Lowest level of a quantum-well structure with 350 meV barriers

In this cross-section the outer rectangles reach to infinity. The inner columns are 6, 8 and 5 nm wide, and the inner rows, from the top, 3, 5 and 3 nm high.

  1   [2]   3    4    5
 [6]  [7]  [8]   9   10
[11] [12] [13] [14]  15
 16  [17] [18]  19   20
 21   22   23   24   25

Brackets mark the well material, with V = 0 and effective mass m = 0.067. Elsewhere V = 350 meV and m = 0.1. Bound the lowest level E of −∇·c∇ + V in the plane, where c = (38.1/m) meV·nm², and its binding energy below the continuum of the quantum wells. Then bound the probabilities of some well-occupied rectangles.

Bounds, including those on the binding energy and probabilities, are rounded outwards (lower ones down, upper ones up). Gaps, binding energies and the probabilities' ranges come from the printed bounds.

In meV and nm, c = 568.7 in the well and 381.0 outside. Motion along any one column or row costs at least that line's one-dimensional lowest level ε.

line | well widths | ε ≥
column 1, 6, 11, 16, 21 | 8 nm | 45.3
column 2, 7, 12, 17, 22 | unbounded | 0
column 3, 8, 13, 18, 23 | 11 nm | 28.1
column 4, 9, 14, 19, 24 | 5 nm | 84.8
column 5, 10, 15, 20, 25 | no well | 350
row 1, 2, 3, 4, 5 | 6 nm | 67.4
row 6, 7, 8, 9, 10 | unbounded | 0
row 11, 12, 13, 14, 15 | unbounded | 0
row 16, 17, 18, 19, 20 | 14 nm | 19.1
row 21, 22, 23, 24, 25 | no well | 350

The outermost lines put the continuum's edge between 45.391 and 45.392. With ε as the potential along the other axis, and the smaller c throughout, the adiabatic bound is E ≥ 20.8 by columns and 19.6 by rows. Hard walls around a 14×11 nm rectangle give E ≤ 568.7×317π²/23716 ≤ 75.1, too high to show binding.

Hersch's method gives each shared border its own number p, and adds p∫ψ² over that border to the energy on one side and −p∫ψ² on the other, which changes nothing in total. Each rectangle then separates into intervals with these Robin coefficients at their ends (c∂ψ/∂n + pψ = 0), and E is at least the lowest rectangle's level. The table gives each interval's two coefficients and its ground state, with rounded constants and coordinates measured within the rectangle, and adds up the exact levels, each rounded down.

rectangle | x ends: ground state | y ends: ground state | level ≥
1 | (open, −216): exp(0.567x) | (−270, open): exp(−0.709y) | 350 − 122.5 − 191.4 = 36.1
2 | (216, 214): cos(0.300x − 0.90) | (−100, open): exp(−0.176y) | 51.1 − 17.6 = 33.5
3 | (−214, 10): cosh(0.562(8−x) + 0.047) | (−272, open): exp(−0.714y) | 350 − 120.3 − 194.2 = 35.5
4 | (−10, 326): sin(0.238(5−x) + 0.27) | (−358, open): exp(−0.940y) | 350 + 21.5 − 336.4 = 35.1
5 | (−326, open): exp(−0.856x) | (−118, open): exp(−0.310y) | 350 − 279.0 − 36.6 = 34.4
6 | (open, −70): exp(0.123x) | (−36, 270): sin(0.274(3−y) + 0.52) | −8.7 + 42.5 = 33.8
7 | (70, 44): cos(0.173x − 0.62) | (−28, 100): cos(0.172y + 0.28) | 17.0 + 16.8 = 33.8
8 | (−44, 248): sin(0.0749(8−x) + 0.17) | (−60, 272): sin(0.231(3−y) + 0.45) | 3.1 + 30.2 = 33.3
9 | (−248, 148): cosh(0.651(5−x) + 0.69) | (−244, 358): sinh(0.635(3−y) + 0.82) | 350 − 161.7 − 153.7 = 34.6
10 | (−148, open): exp(−0.388x) | (−312, 118): cosh(0.824(3−y) + 0.40) | 350 − 57.5 − 258.9 = 33.6
11 | (open, −64): exp(0.113x) | (310, 36): sin(0.269y + 0.46) | −7.3 + 41.0 = 33.7
12 | (64, 18): cos(0.145x − 0.66) | (100, 28): cos(0.196y − 0.73) | 12.0 + 21.7 = 33.7
13 | (−18, 156): sin(0.113(8−x) + 0.39) | (88, 60): cos(0.216y − 0.62) | 7.3 + 26.4 = 33.7
14 | (−156, 384): sinh(0.256(5−x) + 0.40) | (248, 244): cos(0.354y − 0.89) | −37.3 + 71.2 = 33.9
15 | (−384, open): exp(−1.01x) | (308, 312): sin(0.433(5−y) + 0.49) | 350 − 387.1 + 71.3 = 34.2
16 | (open, −154): exp(0.404x) | (244, −310): cosh(0.815y + 1.1) | 350 − 62.3 − 253.2 = 34.5
17 | (154, 10): sin(0.180x + 0.59) | (356, −100): sin(0.166y + 0.26) | 18.4 + 15.5 = 33.9
18 | (−10, 242): sin(0.141(8−x) + 0.32) | (352, −88): sin(0.200y + 0.31) | 11.2 + 22.7 = 33.9
19 | (−242, 158): cosh(0.636(5−x) + 0.78) | (228, −248): cosh(0.652y + 1.6) | 350 − 154.0 − 162.0 = 34.0
20 | (−158, open): exp(−0.415x) | (276, −308): cosh(0.809y + 1.4) | 350 − 65.6 − 249.5 = 34.9
21 | (open, −246): exp(0.646x) | (open, −244): exp(0.640y) | 350 − 158.9 − 156.3 = 34.8
22 | (246, 8): sin(0.222x + 0.33) | (open, −356): exp(0.934y) | 350 + 18.8 − 332.7 = 36.1
23 | (−8, 260): sin(0.152(8−x) + 0.22) | (open, −352): exp(0.924y) | 350 + 8.7 − 325.3 = 33.4
24 | (−260, 210): cosh(0.683(5−x) + 1.1) | (open, −228): exp(0.598y) | 350 − 177.6 − 136.5 = 35.9
25 | (−210, open): exp(−0.551x) | (open, −276): exp(0.724y) | 350 − 115.8 − 200.0 = 34.2

Hence E ≥ 33.3, set by rectangle 8. Subdividing tightens this. Each row below uses the optimal p on its grid for the lower bound, and Rayleigh–Ritz with piecewise biquadratic functions for the upper one. Those end in exponential tails.

parts per inner side | per open side | numbers p | lower | upper | gap/binding | time
1 | 1 | 40 | 33.84 | 38.50 | 46% | 7 ms
2 | 2 | 180 | 34.92 | 35.54 | 6.2% | 20 ms
4 | 4 | 760 | 35.20 | 35.36 | 1.6% | 60 ms
8 | 8 | 3120 | 35.298 | 35.339 | 0.41% | 0.3 s
16 | 17 | 13284 | 35.326 | 35.337 | 0.11% | 2.0 s

It binds by 10.054 to 10.066 meV (the table divides by the first), where the adiabatic bound allows 24.6 and the certificate 12.1.

Add a potential ±v where the ground state has probability P. As a trial state it gives E(±v) ≤ E ± vP, so with E ≤ 35.337, Hersch's lower bounds on E(+v) and E(−v) confine P.

place | v | E(+v) ≥ | E(−v) ≥ | proved range of P | best trial state
12 | 5 | 36.520 | 34.007 | 23.6% to 26.6% | 25.2%
13 | 2 | 35.714 | 34.862 | 18.8% to 23.8% | 21.3%
7 | 5 | 35.882 | 34.682 | 10.9% to 13.1% | 12.0%
11 | 2 | 35.508 | 35.070 | 8.5% to 13.4% | 11.0%
the barrier | 5 | 35.412 | 35.182 | 1.5% to 3.1% | 2.3%